Bose–Hubbard model on the fluorite lattice at filling 2

Each site of the infinite fluorite lattice (fcc A sites, bonded to B sites in all the tetrahedral holes) holds any number of bosons, n = b†b. An A site (1/3 of all) has 8 neighbours, and a B site has 4 neighbours.
H = −Σ_⟨ij⟩ K_ij + Σ u_i, with K_ij = b_i†b_j + h.c. and u = 20n(n − 1).
Bound e, the lowest energy per site at mean density ⟨n⟩ = 2.

Bounds and percentage ranges are rounded outwards (lower ends down, upper ends up). Gaps and other percentages come from the printed numbers.

Anderson's bound writes H as a sum of overlapping cluster Hamiltonians h, each at least its lowest level. A chemical potential handles the density: replacing u by v = u − 60n shifts e by −120. Each h conserves N = Σ n, so small N can be diagonalized (levels at or near the minimum are rounded down, to certified floors). For the tail of large N, h is bounded by a sum of one-site floors, since ±K_ij ≤ n_i + n_j.
A bond, from A to B, has h = −K₁₂ + (1/8)v₁ + ¼v₂. On |0, 4⟩, |1, 3⟩, |2, 2⟩, |3, 1⟩, |4, 0⟩ it is [0, −2, 0, 0, 0; −2, −45/2, −√6, 0, 0; 0, −√6, −30, −√6, 0; 0, 0, −√6, −45/2, −2; 0, 0, 0, −2, 0]. For N = 0…5 the lowest levels are 0, −15.131, −23.264, −28.808, −31.3723, −29.984. For whole n the floor is 2.5n² − 11n ≥ 5n − 25.5 on A and 5n² − 21n ≥ 5n − 33 on B, so h ≥ 5N − 58.5, which is at least −28.5 from N = 6 on. So e ≥ 120 + 8/3 × (−31.3723) ≥ 36.340.

For the star of bonds around an A site, let h be 0.83u − 46.6n at the centre, plus the mean of 1.12u − 58n − 5.52K over its 8 neighbours. For N = 0…23 the lowest levels are 0, −46.697, −61.078, −69.426, −77.43, −85.168, −92.667, −99.933, −106.947, −113.655, −119.925, −123.25, −126.025, −128.389, −130.394, −132.052, −133.339, −134.189, −134.4207, −132.716, −130.26, −127.262, −123.8, −119.899. For whole n the floor is 16.6n² − 68.72n ≥ 3.3n − 77.64 on the centre and 2.8n² − 10.74n ≥ 3.3n − 16.92 on each of 8 tips, so h ≥ 3.3N − 213, which is at least −133.8 from N = 24 on.
For the star of bonds around a B site, let h be 0.44u − 25.7n at the centre, plus the mean of 0.085u − 4.05n − 1.24K over its 4 neighbours. For N = 0…13 the lowest levels are 0, −25.716, −33.907, −35.123, −36.257, −37.302, −38.235, −38.719, −39.049, −39.234, −39.2494, −38.95, −38.457, −37.79, and none is below −36.930 from there to N = 16. For whole n the floor is 8.8n² − 35.74n ≥ 1.5n − 39.28 on the centre and 0.425n² − 1.7475n ≥ 1.5n − 6.19 on each of 4 tips, so h ≥ 1.5N − 64.04, which is at least −38.54 from N = 17 on.
The stars add up to H with u replaced by u − 54.7n, so e ≥ 109.4 + 1/3 × (−134.4207) + 2/3 × (−39.2494) ≥ 38.426.

Trial states bound e from above. The best Gutzwiller product of one-site states that was found has probabilities P(0), P(1), … ≈ <0.001, 0.100, 0.794, 0.104, 0.002, <0.001, … with |⟨b⟩| = 0.93 on A, and <0.001, 0.061, 0.881, 0.057, 0.001, <0.001, … with |⟨b⟩| = 0.73 on B. From its unrounded amplitudes, on-site energy 43.0224 and hopping −3.6159 give e ≤ 39.407. Products of clusters of 2 and 1 sites, holding 1/8 of the bonds, give 39.365. Those of 4 sites, holding 5/16 of the bonds, give 39.300. A pair gas starts from n = 2 everywhere, with energy 40. Exciting a bond to (|3, 1⟩ + |1, 3⟩)/√2 costs Δ = 40, with matrix element τ = 2√3. Let ψ be the square root of a distribution that excites disjoint bonds with weight y² each, y = 0.081. As ψ ≥ 0 and no off-diagonal element of H is positive, other hops can be dropped, and a bond that is excited with probability w adds at most w(Δ − 2τ/y). The monomer–dimer recursion gives w ≥ 0.006124. With 8/3 bonds per site that adds at most −0.743, so e ≤ 39.257.

In the table, a cluster's bonds first have equal weights within a class, each with its share of its ends. Then each u, n and bond gets its own weight. The chemical potential is optimized for every entry. Sectors up to the listed N (lower for a row's smaller clusters) are certified one by one, on symmetric states, which hold the lowest level by Perron–Frobenius. Gaps from the reweighted bounds to 39.257 are relative to T = 1.40, the size of the retained hopping energy in the pair gas.
clusters | sites | N ≤ | states in the largest sector | e ≥ (equal) | e ≥ (reweighted) | gap | seconds
bonds | 2 | 24 | 25 | 36.340 | 36.340 | 208% | 0.1
4-rings | 4 | 12 | 140 | 37.671 | 37.671 | 113% | 0.1
two 4-rings on one bond | 6 | 22 | 40690 | 38.003 | 38.152 | 79% | 47
stars | 9, 5 | 32 | 21402 | 38.327 | 38.427 | 59% | 13

Once averaged over the lattice's symmetries, a state has the same ⟨n⟩, ⟨u⟩ and ⟨K⟩ throughout each class, and reweighting exploits that. The optimum of the equally weighted stars has these uncertified averages:
part | averages | its best share of the class's u or K
α: 1 A site of degree 8 | ⟨n⟩ = 2.01, ⟨u⟩ = 44.37 | 0.83
β: 8 B sites of degree 1 | ⟨n⟩ = 2.00, ⟨u⟩ = 41.36 | 0.55
8 bonds α–β | ⟨K⟩ = 1.45 | 0.69
γ: 1 B site of degree 4 | ⟨n⟩ = 1.99, ⟨u⟩ = 42.12 | 0.45
δ: 4 A sites of degree 1 | ⟨n⟩ = 2.00, ⟨u⟩ = 42.29 | 0.17
4 bonds γ–δ | ⟨K⟩ = 1.57 | 0.31
After reweighting, ⟨u⟩ = 43.66 on A sites, ⟨u⟩ = 41.84 on B sites and ⟨K⟩ = 1.51 on bonds. Leaving the weights of n, of u or of the bonds unoptimized gives 38.355, 38.330 or 38.427. With all weights free, also making equivalent sites agree on every P(n) up to n = 5 adds nothing visible. Thus 38.427 ≤ e ≤ 39.257, and the Gutzwiller bound is too high by 10% to 70% of T.

With the hopping scaled by s, using reweighted 4-rings:
s | e ≥ | Gutzwiller e ≤ | its largest |⟨b⟩|
1/4 | 39.865 | 40.000 | 0
1/2 | 39.448 | 40.000 | 0
3/4 | 38.720 | 39.988 | 0.42
5/4 | 36.328 | 38.293 | 1.08
3/2 | 34.748 | 36.876 | 1.16
2 | 31.095 | 33.501 | 1.24
As e is concave in s, the true hopping energy at s = 1 is at least (31.095 − 39.257)/1 = −8.162 and at most (39.257 − 39.865)/0.75 < −0.810.